Eight quantum particles joined as two 3-cliques linked through 2 particles: bounds from springs

Eight distinguishable particles of mass 1 move in the three-dimensional continuum at zero total momentum. They are bonded along 12, 13, 23, 34, 45, 56, 67, 68, 78, and H = Σpᵢ²/2mᵢ + Σ_bonds v(r), with ħ = 1. Bound the ground-state energy E for v = ln r and v = r^(3/2).

Bounds are rounded outwards (lower ones down, upper ones up), and the constants in their formulas in the safe direction. Percentages come from the printed numbers.

If the kinetic energy is at least Σap², with each p conjugate to its bond, then E is at least the sum of the lowest levels e(a) of ap² + v. The naive split divides each particle's 1/2m equally among its bonds. Any springs kr²/2 on the bonds give a split that wastes nothing: if their ground state has ⟨r²⟩ = (3/2)D on a bond, then a = kD²/2 and p = Σₗ⟨rₗ·r⟩pₗ/⟨r²⟩ (optimized Hall–Post). In the tables D, a and e are rounded down in turn, and sums count each bond of a row. For k = 1 the normal modes' z = ω² solve (z − 1)(z − 3)²(z − 4)(z³ − 7z² + 12z − 2) = 0, and are 0.186, 1, 2.47, 3, 3, 4, 4.34, so Σω = ΣD ≈ 10.55.
bonds | naive a | D | a
12, 78 | 1/4 + 1/4 = 1/2 | 1.154700 | 0.666666
13, 23, 67, 68 | 1/4 + 1/6 = 5/12 | 1.117008 | 0.623853
34, 56 | 1/6 + 1/4 = 5/12 | 1.249750 | 0.780937
45 | 1/4 + 1/4 = 1/2 | 1.274706 | 0.812437

For v = ln r, scaling gives e(a) ≥ 1.04433 + (ln a)/2. The best springs obey k ∝ 1/D, solved by iteration (0.07 s) and rounded.
bond | naive e | e at k = 1 | tuned k | D | a | e
12 (×2) | 0.6977 | 0.84159 | 0.96 | 1.17041 | 0.65753 | 0.83469
13 (×4) | 0.6065 | 0.80840 | 1 | 1.12549 | 0.63336 | 0.81597
34 (×2) | 0.6065 | 0.92069 | 0.82 | 1.37200 | 0.77177 | 0.91479
45 | 0.6977 | 0.94047 | 0.79 | 1.42906 | 0.80667 | 0.93690
Summing over bonds gives E ≥ 5.7321 (naive), 7.69863 (k = 1) and 7.69974 (tuned k). Parabolas α + 0.351 kr²/2 that touch v lie above it, so envelope theory gives Σα + (3/2)Σω ≤ 0.5685 + 15.1924 × √0.351, and E ≤ 9.5693. A Gaussian with variances sD has ⟨H⟩ ≤ 3.7981/s + 4.5 ln s + 4.1720, so E ≤ 7.9090 at s = 0.844. Write it as exp(−ρ²/4s). Any function of this hyperradius ρ sees at most −0.72345∇² + 9 ln ρ − 9.3106 in 21 dimensions, the operator that reproduces those terms, so E ≤ 7.8733.
Thus 7.69974 ≤ E ≤ 7.8733. Relative to ⟨T⟩ = 4.5, the three splits fall short by 48%, 3.9% and 3.9%, and the envelope misses by 38%. Tuning the springs closes under 1% of the gap left at k = 1.

For v = r^(3/2), scaling gives e(a) ≥ 2.70809 a^(3/7). The best springs obey k ∝ 1/D^(1/4), solved by iteration (0.06 s) and rounded.
bond | naive e | e at k = 1 | tuned k | D | a | e
12 (×2) | 2.012 | 2.276120 | 0.99 | 1.158568 | 0.664428 | 2.272842
13 (×4) | 1.860 | 2.212285 | 1 | 1.118711 | 0.625757 | 2.215176
34 (×2) | 1.860 | 2.435798 | 0.97 | 1.267974 | 0.779762 | 2.434227
45 | 2.012 | 2.477430 | 0.96 | 1.299880 | 0.811050 | 2.475617
Summing over bonds gives E ≥ 17.196 (naive), 20.750406 (k = 1) and 20.750459 (tuned k). Parabolas α + 1.37 kr²/2 that touch v lie above it, so envelope theory gives Σα + (3/2)Σω ≤ 3.079 + 15.715 × √1.37, and E ≤ 21.473. A Gaussian with variances sD has ⟨H⟩ ≤ 3.92872/s + 21.9133 s^(3/4), so E ≤ 20.768 at s = 0.441. Functions of its hyperradius see at most −0.748328∇² + 2.25367 ρ^(3/2) in 21 dimensions, so E ≤ 20.765.
Thus 20.750459 ≤ E ≤ 20.765. Relative to the best upper bound, the three splits fall short by 17%, 0.070% and 0.070%, and the envelope misses by 3.4%. Tuning the springs closes under 1% of the gap left at k = 1.